Is there a gap in a qubit chain with the move 001 ↔ 010?

Each site of an infinite chain has the states |0⟩, |1⟩, and H = Σhᵢ, where hᵢ acts on 3 consecutive sites as P₁ + P₂, with orthogonal projectors on
P₁: |001⟩ − 3|010⟩
P₂: the span of |110⟩, |111⟩
Bound Δ, the infimum of the positive spectrum over all finite defects and domain walls between zero-energy states.

All bounds are rounded outwards (lower ones down, upper ones up). The percentage width comes from the printed bounds, as does the percentage after “at least”, which is rounded down.

The moves conserve the count N(1). Up to period 3, the repeating pattern on which no term acts is 0.

Upper bounds. H maps a finite defect in such patterns only to other shapes and positions of it, and any positive level among these is at least Δ (z is the Bloch phase per step, tried at ±1). A search of hundreds of defects for low levels gave this example:
- …000 1 000… only hops, in steps of 1. On it 10H = 10 − 3z − 3z⁻¹. At z = 1 this is 2/5.

On 4 sites, h₁+h₂ splits the strings on which it acts into connected classes:
0001 0010 0100: [[1,−3,0], [−3,10,−3], [0,−3,9]]/10, eigenvalues 0, 7/10, 13/10
0011 0101 (and 1 more with this spectrum): [[1,−3], [−3,9]]/10, eigenvalues 0, 1
0110 (and 3 more with this spectrum): 1
1110 (and 1 more with this spectrum): 2

On 5 sites, h₁+h₂+h₃ has these classes:
00001 00010 00100 01000: [[1,−3,0,0], [−3,10,−3,0], [0,−3,10,−3], [0,0,−3,9]]/10, characteristic polynomial x(x − 1)(50x² − 100x + 41), eigenvalues 0, (10 − 3√2)/10, 1, (10 + 3√2)/10
00011 00101 00110 01001 01010: [[1,−3,0,0,0], [−3,10,0,−3,0], [0,0,11,0,−3], [0,−3,0,10,−3], [0,0,−3,−3,18]]/10, characteristic polynomial (x − 1)(10000x⁴ − 40000x³ + 49100x² − 18200x + 9), eigenvalues 0.000495, 0.698, 1, 1.30, …
00111 01011: [[11,−3], [−3,9]]/10, characteristic polynomial 10x² − 20x + 9, eigenvalues (10 − √10)/10, (10 + √10)/10
01100 (and 5 more with this spectrum): 1
01110 (and 3 more with this spectrum): 2
10001 10010 10100: [[1,−3,0], [−3,10,−3], [0,−3,9]]/10, eigenvalues 0, 7/10, 13/10
10011 10101: [[1,−3], [−3,9]]/10, eigenvalues 0, 1
11001 11010: [[11,−3], [−3,19]]/10, eigenvalues 1, 2
11110 (and 1 more with this spectrum): 3

A short certificate, checked exactly, is M = 0.4{h₁,h₂} + 0.4{h₂,h₃} + 0.2{h₃,h₄} + {h₁,h₃} + {h₁,h₄} + ΣᵢΣ_P aᵢ(P) Pᵢ ≥ 0, where h = ΣP:
projector | a₁, a₂, a₃, a₄ | 1 − Σa
P₁ | 0.12, 0.22, 0.2, 0.07 | 0.39
P₂ | 0.1, 0.1, 0.2, 0.21 | 0.39
The anticommutators have total weight 1 at each distance up to 3, as in H², and farther terms commute and have products ≥ 0. So the translates of M add up to at most H² − 0.39H, and Δ ≥ 0.39.

Lower bounds. Let εₘ be the least nonzero level of m consecutive terms with open ends. Terms more than 2 apart commute, so their products are ≥ 0, and ‖h‖ ≤ 1. Squaring the block and adding its translates, as Knabe did, then gives Δ ≥ (mεₘ − 2²)/(m − 2), which no length below makes positive. More flexibly, a semidefinite program makes Σᵢⱼhᵢhⱼ/(m − |i − j|) − γΣhᵢ/m + Y⊗1 − 1⊗Y ≥ 0 on the block, where Y acts on the excited states of m − 1 terms, within each class of strings that they connect. Over all translates Y cancels and only distant products are missing, so H² ≥ γH and Δ ≥ γ.
m | largest matrix | εₘ ≥ | in the class of | unknowns in Y | γ | seconds
3 | 5 | 0.000495 | 00011 | 11 | fails (≈ −0.95) | 0.02
4 | 9 | 0.000495 | 100011 | 43 | 0.399999 | 0.1
5 | 14 | 0.000509 | 1000011 | – | not run | 0.03
6 | 28 | 0.000509 | 10000011 | – | not run | 0.05
7 | 48 | 0.000509 | 000000011 | – | not run | 0.09
8 | 90 | 0.000509 | 0000000011 | – | not run | 0.2
9 | 165 | 0.000509 | 00000000011 | – | not run | 0.3

What mattered at m = 4. Each version of that inequality is limited by a worst block state (uncertified), whose products at distance 0, 1, … add up to about the best γ, in units of its energy. With Y = 0 it has ≈0, 50, <1, 50% of its energy on successive terms, whereas Y forces equal shares.
version | % of its energy in the leading parts of h | products by distance | γ
Y = 0 | P₁: 95, P₂: 5 | 1.000, −0.007, −1.987, ≈0 | none
no products beyond distance 2 | P₁: 100 | 1.000, −0.600, ≈0 | 0.399999
full | P₁: 100 | 1.000, −0.600, ≈0, ≈0 | 0.399999

So 0.399999 ≤ Δ ≤ 2/5, a width of under 0.001% of the upper bound. The level ε₉ ≤ 0.000510, with ≈0, ≈0, ≈0, ≈0, ≈0, 1, 51, 1, 47% of its energy on successive terms (averaged over its degenerate states), lies at least 99% below Δ: the ends put it inside the bulk gap.